Temple and Lehmann bounds for a power plus a logarithm in the p wave

In the continuum in three dimensions, H = −∇² + V(r) (ħ = 1, mass ½), with V(r) = r² − ln r. Bound the lowest level E with ℓ = 1, using N-term polynomials in r times r² e^(−1.5r) or in r² times r² e^(−0.5r²) as reduced radial functions. Errors are relative to the kinetic energy.

Bounds are rounded outwards (lower ones down, upper ones up), and Temple's parameter ρ is rounded down. Errors and the gap come from the printed numbers.

Temple's bound, E ≥ ⟨H⟩ − σ²/(ρ − ⟨H⟩) with σ² = ⟨H²⟩ − ⟨H⟩², follows from (H − E)(H − ρ) ≥ 0. It needs a ρ above ⟨H⟩ and no higher than the rest of this sector's spectrum. Interval arithmetic shows V ≥ −0.28 + 0.894916r². That harmonic potential, a constant plus b²r² with b = 0.946, adds b(4n + 5) to that constant for n nodes. It therefore has its second level at −0.28 + 0.946·9 ≈ 8.234, so take ρ = 8.234. For reference, node counting gives 4.6209646 < E < 4.6209647, with a kinetic energy near 2.26. The tables give the N-term Ritz upper bound, that state's variance and Temple bound, and Lehmann's lower bound. Brackets give errors from the middle of the node count's interval.

For u = r² e^(−1.5r), Hu/u = 6/r − 2.25 + r² − ln r. ⟨1/r⟩ = 3/4 = 0.75, ⟨r²⟩ = 10/3 ≈ 3.33333 and ⟨ln r⟩ ≈ 0.407505, so ⟨H⟩ ≈ 5.17583. The square is 36/r² − 27/r + 5.0625 + 12r − 4.5r² + r⁴ + ln²(r) − 12 ln(r)/r + 4.5 ln r − 2r² ln r, so ⟨H²⟩ ≈ 27.000 − 20.250 + 5.063 + 20.000 − 15.000 + 20.741 + 0.387 − 1.418 + 1.834 − 5.161 ≈ 33.196 and σ² ≈ 6.407. Temple subtracts 6.407/3.058 ≈ 2.095.
With u normalized and ru added, the matrices of 1, H and H² are S ≈ [[1, 1.66667], [1.66667, 3.33333]], H ≈ [[5.17583, 9.01527], [9.01527, 21.6602]] and G ≈ [[33.1957, 60.0617], [60.0617, 189.715]]. From the unrounded entries, Ritz's equation is λ² − 15.9517λ + 55.5016 ≈ 0. Lehmann's bound, the best Temple bound in the span, is the root below ρ of det(G − ρH − λ(H − ρS)), here λ² − 25.4290λ + 68.8783 ≈ 0.
N | Ritz | its σ² | its Temple bound | Lehmann
1 | 5.18 (25%) | 6.41 | 3.08 (68%) | 3.08 (68%)
2 | 5.128 (22%) | 6.703 | 2.96 (73%) | 3.08 (68%)
3 | 4.82 (8.8%) | 2.87 | 3.97 (29%) | 4.25 (16%)
4 | 4.663 (1.9%) | 1.21 | 4.32 (13%) | 4.49 (5.8%)
6 | 4.642 (0.93%) | 0.689 | 4.45 (7.6%) | 4.560 (2.7%)
8 | 4.62362 (0.12%) | 0.154 | 4.580 (1.8%) | 4.606 (0.66%)
At N = 8 (90 ms), the Ritz state's innermost 1% of probability carries 73% of σ², and its outermost 1% carries 11%.

For u = r² e^(−0.5r²), Hu/u = 5 − ln r. ⟨ln r⟩ ≈ 0.351578, so ⟨H⟩ ≈ 4.648422. The square is 25 + ln²(r) − 10 ln r, so ⟨H²⟩ ≈ 25.0000 + 0.2462 − 3.5158 ≈ 21.7304 and σ² ≈ 0.1226. Temple subtracts 0.1226/3.586 ≈ 0.03419.
Adding r²u gives S ≈ [[1, 2.5], [2.5, 8.75]], H ≈ [[4.64842, 11.1211], [11.1211, 47.6737]] and G ≈ [[21.7304, 47.6776], [47.6776, 281.719]]. From the unrounded entries, Ritz's equation is λ² − 13.09684λ + 39.17183 ≈ 0. Lehmann's is λ² − 13.89084λ + 42.82759 ≈ 0.
N | Ritz | its σ² | its Temple bound | Lehmann
1 | 4.64843 (1.2%) | 0.1226 | 4.6142 (0.30%) | 4.6142 (0.30%)
2 | 4.6223 (0.059%) | 0.0133 | 4.6186 (0.10%) | 4.6192 (0.078%)
3 | 4.62128 (0.014%) | 0.00485 | 4.6199 (0.047%) | 4.61998 (0.044%)
4 | 4.62108 (0.0051%) | 0.00240 | 4.62041 (0.025%) | 4.62042 (0.024%)
6 | 4.620992 (0.0012%) | 0.000892 | 4.62074 (0.0099%) | 4.62074 (0.0099%)
8 | 4.620975 (0.00046%) | 0.000442 | 4.62085 (0.0051%) | 4.62085 (0.0051%)
At N = 8 (0.6 s), the Ritz state's innermost 1% of probability carries 62% of σ², and its outermost 1% carries 9%. The node count's ρ = 8.43 would take Lehmann's bound to 4.620870 (0.0042%).

With ρ = 8.234, the tables give at best 4.62085 ≤ E ≤ 4.620975, a gap of 0.0055%.